Particular solutions in a notched hexagon

The vertices are A(0, 0), B(5, 0), C(3, 2), D(8, 2), E(7, 3) and F(2, 3), anticlockwise. Enclose the lowest eigenvalues of the continuum −∇² with hard walls.

Bounds are rounded outwards (lower ones down, upper ones up), and the relative error ε is rounded up.

In polar coordinates about a corner, with θ = 0 on the next side and continuous across the polygon, write [ν] = J_ν(1.71r) sin νθ. If ν is a multiple of 180°/angle, this vanishes on both adjacent sides. The sum u of the terms below solves −∇²u = 1.71²u exactly, and is fitted to be small on the walls. Every fit starts from an accurate finite-element estimate of the level.

corner | angle | terms | r, θ at (2, 1) | value there
A | 56.31° | 0.55[3.197] | 2.236, 26.6° | 0.215176
B | 45° | −0.41[4] | 3.162, 26.6° | −0.157024
C | 315° | 0.96[4/7] − 0.91[8/7] + 0.23[12/7] + 0.22[16/7] − 0.21[20/7] − 0.1[24/7] + 0.19[4] | 1.414, 225.0° | 0.876878
D | 45° | 0.1[4] | 6.083, 54.5° | 0.009127
E | 135° | −0.47[4/3] + 0.36[8/3] + 1.5[4] | 5.385, 21.8° | −0.478604
F | 123.69° | 0.02[1.455] + 1.41[2.911] − 0.23[4.366] | 2.000, 33.7° | 0.535691

side | u at its midpoint, corner by corner | proved bound on its size along the side
AB | 0.063 + 0.022 − 0.385 + 0.359 = 0.059 | 0.067
BC | −0.0461 − 0.0120 + 0.4391 − 0.3830 = −0.0020 | 0.019
CD | −0.002 − 0.071 + 0.152 − 0.096 = −0.017 | 0.038
DE | −0.023 + 0.007 + 0.042 = 0.026 | 0.038
EF | −0.094 + 0.100 − 0.068 + 0.029 = −0.033 | 0.070
FA | −0.031 + 0.154 − 0.005 − 0.092 = 0.026 | 0.054

On the disc of radius 1 about (2, 1), the angular mean of u is 1.00124 J₀(1.71r), whose square integrates to 1.00124²π×1²(J₀² + J₁²), with J₀ = 0.39220 and J₁ = 0.57833 at the rim. So ‖u‖ ≥ 1.24. Then ε = (wall maximum)√area/‖u‖ ≤ 0.070√12.5/1.24 ≤ 0.20, and Moler–Payne puts a level between 1.71²/(1 ± ε), in [2.43, 3.66]. It is λ₁, since finite elements prove λ₂ ≥ 6.48. Longer sums, with the wavenumber refitted, give:

terms | relative error ε | lower | upper | time
24 | 0.058 | 2.83 | 3.19 | 0.4 s
32 | 0.0082 | 2.975 | 3.025 | 0.6 s
40 | 0.0032 | 2.990 | 3.010 | 0.7 s
48 | 0.00076 | 2.9979 | 3.0025 | 0.8 s

With one corner left out and all 40 terms placed at the others, ε is useless without C (ν = 4/7), 0.032 without F (ν = 1.455), 0.0018 without A (ν = 3.197), 0.0017 without B (ν = 4), 0.0015 without D (ν = 4) and 0.0015 without E (ν = 4/3).

Higher levels are enclosed in the same way, and numbered by finite-element bounds on their neighbours.

level | the one before ≤ | the next ≥ | ε, 48 terms | enclosure
2 | 3.01 | 6.60 | 0.0012 | 6.560 to 6.577
3 | 6.57 | 9.95 | 0.0022 | 6.714 to 6.744
4 | 6.73 | 10.4 | 0.011 | 10.00 to 10.23